The magnetization curve of the spin-(2, ½) Heisenberg bond-alternating chain

Each cell n ∈ ℤ has spins aₙ and bₙ of lengths 2 and ½ (ħ = 1), and

H = H₀ − h Sᶻ_total, with H₀ = Σₙ [aₙ·bₙ + 0.5 bₙ·aₙ₊₁].

Bound M, the ground state's Sᶻ per cell, for h ≥ 0.

Bounds on energies, M and h are rounded outwards (lower ones down, upper ones up). Widths come from the printed bounds.

Let e(h) be the ground-state energy per cell. At h = 2.4, the translates of

K = 0.7 a₂·b₂ + 0.3 a₃·b₃ + 0.2 b₁·a₂ + 0.3 b₂·a₃ − 1.3 aᶻ₂ − 1.1 aᶻ₃ − 0.4 bᶻ₁ − 1.3 bᶻ₂ − 0.7 bᶻ₃

add up to H. The lowest sectors of K begin at −5.506 for total Sᶻ = 5/2 (20 states), −5.52901 for 7/2 (12), −5.519 for 9/2 (5) and −4.5 for 11/2 (1). So e(2.4) ≥ −5.530.

Below, L ≤ e comes in the same way from clusters of up to seven spins, with optimized weights. These are separate certificates, which are not printed, and L(2.4) = −5.50389 improves on the bound from K. A matrix-product state with ⟨H₀⟩ ≤ ε and magnetization m (both rounded safely) gives e ≤ U = ε − hm, rounded up. Reversing all spins shows that M ≥ 0 for h > 0. A ground state at h is a trial state at h′, so (h′ − h)M ≤ U(h) − L(h′), and the best h′ on each side gives the last column. A cluster certificate proves M = 2.5 for h > 3.751.

h | ε | m | U | L | proved M
0 | −1.9034 | 1.5 | −1.9034 | −1.9074 | within ±1.51
0.3 | −1.90341 | 1.5 | −2.35341 | −2.35421 | 1.486 to 1.501
0.6 | −1.90341 | 1.5 | −2.80341 | −2.80386 | 1.4973 to 1.5003
0.9 | −1.90341 | 1.5 | −3.25341 | −3.25373 | 1.4986 to 1.5003
1.2 | −1.90341 | 1.5 | −3.70341 | −3.70367 | 1.4992 to 1.5004
1.5 | −1.90341 | 1.5 | −4.15341 | −4.15369 | 1.4995 to 1.5006
1.8 | −1.90341 | 1.5 | −4.60341 | −4.60368 | 1.4996 to 1.5008
2.1 | −1.90341 | 1.5 | −5.05341 | −5.05374 | 1.4997 to 1.5015
2.4 | −1.90341 | 1.5 | −5.50341 | −5.50389 | 1.4997 to 1.5029
2.7 | −1.90341 | 1.5 | −5.95341 | −5.95426 | 1.4998 to 1.5097
3 | −1.9034 | 1.5 | −6.4034 | −6.4063 | 1.49 to 1.78
3.3 | −0.6684 | 1.896 | −6.9252 | −6.937 | 1.72 to 2.06
3.6 | 0.2724 | 2.1681 | −7.5327 | −7.5403 | 1.98 to 2.40
3.9 | 1.5 | 2.5 | −8.25 | −8.25 | 2.5

The trial energy −1.90341 − 1.5h exceeds L(0.3) by at most 0.0008 and L(2.7) by at most 0.00085, so 1.5 − 0.0008/(h − 0.3) ≤ M ≤ 1.5 + 0.00085/(2.7 − h) in between. For 0.75 ≤ h ≤ 2.25, this keeps M within 1.4982 to 1.5019, where 3/2 is 3/5 of saturation. The trial state at h = 0.3 has, averaged over n, ⟨aᶻₙ⟩ = 1.877, ⟨bᶻₙ⟩ = −0.377, ⟨aₙ·bₙ⟩ = −1.395 and ⟨bₙ·aₙ₊₁⟩ = −1.018.

At h = 1.5, the rows 0.6 and 2.4 give (−2.80386 + 4.15341)/0.9 ≤ M ≤ (−4.15341 + 5.50389)/0.9. That interval depends on the cluster (a run of sites in the order a₁, b₁, a₂, …) as follows.

best of up to three clusters of each length, by the sum of both L | L(0.6) | L(2.4) | M(1.5) | width, as a part of saturation | time
a₁b₁a₂ | −2.831 | −5.666 | 1.46 to 1.69 | 9.2% | 0.05 s
a₁…b₂ | −2.818 | −5.519 | 1.483 to 1.518 | 1.4% | 0.09 s
a₁…a₃ | −2.805 | −5.5079 | 1.4982 to 1.5050 | 0.27% | 0.1 s
a₁…b₃ | −2.805 | −5.5051 | 1.4982 to 1.5019 | 0.15% | 0.4 s
first table (up to 7 spins) | −2.80386 | −5.50389 | 1.4995 to 1.5006 | 0.044% | 0.8 s

The rounded table can't prove an exactly flat plateau, but it limits how wide one can be. A state of magnetization M has ⟨H₀⟩ ≥ L + hM for every row of the first table. To be a ground state it must lie at or below every trial energy, which is possible only between the fields listed here for chosen values of M.

M | ⟨H₀⟩ ≥ | lowest h | highest h
1/2 | −1.9074 | 0 | (−1.90341 + 1.9074)/(1.5 − 0.5) ≤ 0.01
3/2 | −1.90367 | 0 | (−0.6684 + 1.90367)/(1.896 − 1.5) ≤ 3.12